Building the Kantorovich potential of four electrons on 13 sites of a square lattice

A finite lattice model has four electrons, at most one per site. The sites are A (2,0), B (2,1), C (3,1), D (0,2), E (1,2), F (2,2), G (3,2), H (4,2), J (0,3), K (1,3), L (3,3), M (5,3), P (3,4):

      A
      B C
  D E F G H
  J K   L   M
        P

The Coulomb pair energy 36/r is rounded to w = 36, 25, 18, 16, 13, 12, 11, 10, 9, 9, 8, 7, 7 at squared distances r² = 1, 2, 4, 5, 8, 9, 10, 13, 16, 17, 18, 25, 26. The mean occupations are ρ = A 0.4, B 0.2, C 0.4, D 0.2, E 0.4, F 0.2, G 0.4, H 0.4, J 0.4, K 0.2, L 0.2, M 0.4, P 0.2. A plan is a mixture of configurations (lists of occupied sites) with these means, and V is the least mean repulsion of any plan. No quantum state with these occupations has less.

The pair energies are
   B  C  D  E  F  G  H  J  K  L  M  P
A 36 25 13 16 18 16 13 10 11 11  8  9
B    36 16 25 36 25 16 13 16 16 10 11
C       11 16 25 36 25 10 13 18 13 12
D          36 18 12  9 36 25 11  7 10
E             36 18 12 25 36 16  9 13
F                36 18 16 25 25 11 16
G                   36 11 16 36 16 18
H                       9 11 25 25 16
J                         36 12  7 11
K                            18  9 16
L                               18 36
M                                  16

Given any potential u on the sites, call a configuration's repulsion minus its sum of u its net energy. If c is the lowest of the 715 net energies, averaging gives V ≥ c + Σ u_i ρ_i. Start from the Hartree potential Σ_{j≠i} w_ij ρ_j, rounded: u = A 55, B 83, C 73, D 66, E 71, F 88, G 82, H 67, J 54, K 73, L 76, M 45, P 56. The lowest is BDHL, with c = 93 − 83 − 66 − 67 − 76 = −199, so V ≥ −199 + 267.2 = 68.2.

If every lowest configuration has at most k electrons in a set S, but ρ(S) > k, raising u on S by δ gains δ(ρ(S) − k), until a fuller configuration ties. Each step scans many sets for an S with a large gain. It lists the configurations that are lowest, then one that ties with them soonest and its present net energy.
1. S = ACEGHJM has ρ = 2.8 but gets 1 from BDHL. BGKM has 2 there, at 92 − 83 − 82 − 73 − 45 = −191, so δ = 8. Now u = (63, 83, 81, 66, 79, 88, 90, 75, 62, 73, 76, 53, 56), c = −207, V ≥ 82.6.
2. S = ACDEJKP has ρ = 2.2 but gets 1 from BDHL, BGKM. AFHJ has 2 there, at 84 − 63 − 88 − 75 − 62 = −204, so δ = 3. Now u = (66, 83, 84, 69, 82, 88, 90, 75, 65, 76, 76, 53, 59), c = −210, V ≥ 86.2.
3. S = ADEMP has ρ = 1.6 but gets 1 from AFHJ, BDHK, BDHL, BGKM, CDFH, CDHK, CEJL. ADFH has 2 there, at 89 − 66 − 69 − 88 − 75 = −209, so δ = 1. Now u = (67, 83, 84, 70, 83, 88, 90, 75, 65, 76, 76, 54, 60), c = −211, V ≥ 86.8.
4. S = CGHJMP has ρ = 2.2 but gets at most 2 from ADFH, AEGM, AFHJ, AGKM, BDGM, BDGP, BDHK, BDHL, BGKM, CDFH, CDFM, CDHK, CEJL. BGJM has 3 there, at 82 − 83 − 90 − 65 − 54 = −210, so δ = 1. Now u = (67, 83, 85, 70, 83, 88, 91, 76, 66, 76, 76, 55, 61), c = −213, V ≥ 87.
5. S = HLMP has ρ = 1.2 but gets 1 from AEGM, AFHJ, AGKM, BDGM, BDGP, BGJM, BGKM, CDFH, CDFM, CDHK, CEHJ, CEJL. BDHL has 2 there, at 93 − 83 − 70 − 76 − 76 = −212, so δ = 1. Now u = (67, 83, 85, 70, 83, 88, 91, 77, 66, 76, 77, 56, 62), c = −214, V ≥ 87.2.

No set is short now, yet the lowest configurations still can't be mixed into ρ. Maximizing over all potentials at once, a linear program, gives u = (64, 78, 82.5, 70, 81.5, 87, 92.5, 78.5, 66.5, 74.5, 78.5, 57, 63.5), c = −212 and V ≥ 87.3. Its lowest configurations do yield a plan, which attains that bound:
probability | configuration | repulsion | sum of u
0.2 | AGKM | 16 + 11 + 8 + 16 + 16 + 9 = 76 | 288
0.2 | CEJL | 16 + 10 + 18 + 25 + 16 + 12 = 97 | 309
0.1 | AEGM | 16 + 16 + 8 + 18 + 9 + 16 = 83 | 295
0.1 | AFHJ | 18 + 13 + 10 + 18 + 16 + 9 = 84 | 296
0.1 | BDHP | 16 + 16 + 11 + 9 + 10 + 16 = 78 | 290
0.1 | BGJM | 25 + 13 + 10 + 11 + 16 + 7 = 82 | 294
0.1 | CDFH | 11 + 25 + 25 + 18 + 9 + 18 = 106 | 318
0.1 | CEHP | 16 + 25 + 12 + 12 + 13 + 16 = 94 | 306
Hence V = 0.2·76 + 0.2·97 + 0.1·83 + 0.1·84 + 0.1·78 + 0.1·82 + 0.1·106 + 0.1·94 = 87.3, which is 46.1 below the mean field, Σ_{i<j} w_ij ρ_i ρ_j = 133.4. Relative to that 46.1, the gap was 41% initially, 10% after step 1, 1.1% after step 3, 0.65% after step 4 and 0.22% after step 5.

Since c doesn't depend on ρ, the same u is a tangent bound for every other density:
charge moved | tangent bound | exact | an optimal plan
0.2 from L to E | 87.3 + 0.2·3 = 87.9 | 89 | 0.2 AEGM + 0.2 AEGP + 0.2 BDHK + 0.2 CEHJ + 0.2 CFJM
0.2 from L to J | 87.3 − 0.2·12 = 84.9 | 85.8 | 0.2 AEGJ + 0.2 AGKM + 0.2 BDHP + 0.2 CEHJ + 0.2 CFJM
0.2 from M to E | 87.3 + 0.2·24.5 = 92.2 | 92.9 | 0.2 AEGP + 0.2 CEJL + 0.1 AEGM + 0.1 AFHJ + 0.1 BDHK + 0.1 BGKM + 0.1 CDFH + 0.1 CEHJ
0.4 from H to C | 87.3 + 0.4·4 = 88.9 | 94 | 0.2 ACEP + 0.2 ACKL + 0.2 BGJM + 0.2 CDFM + 0.2 CEGJ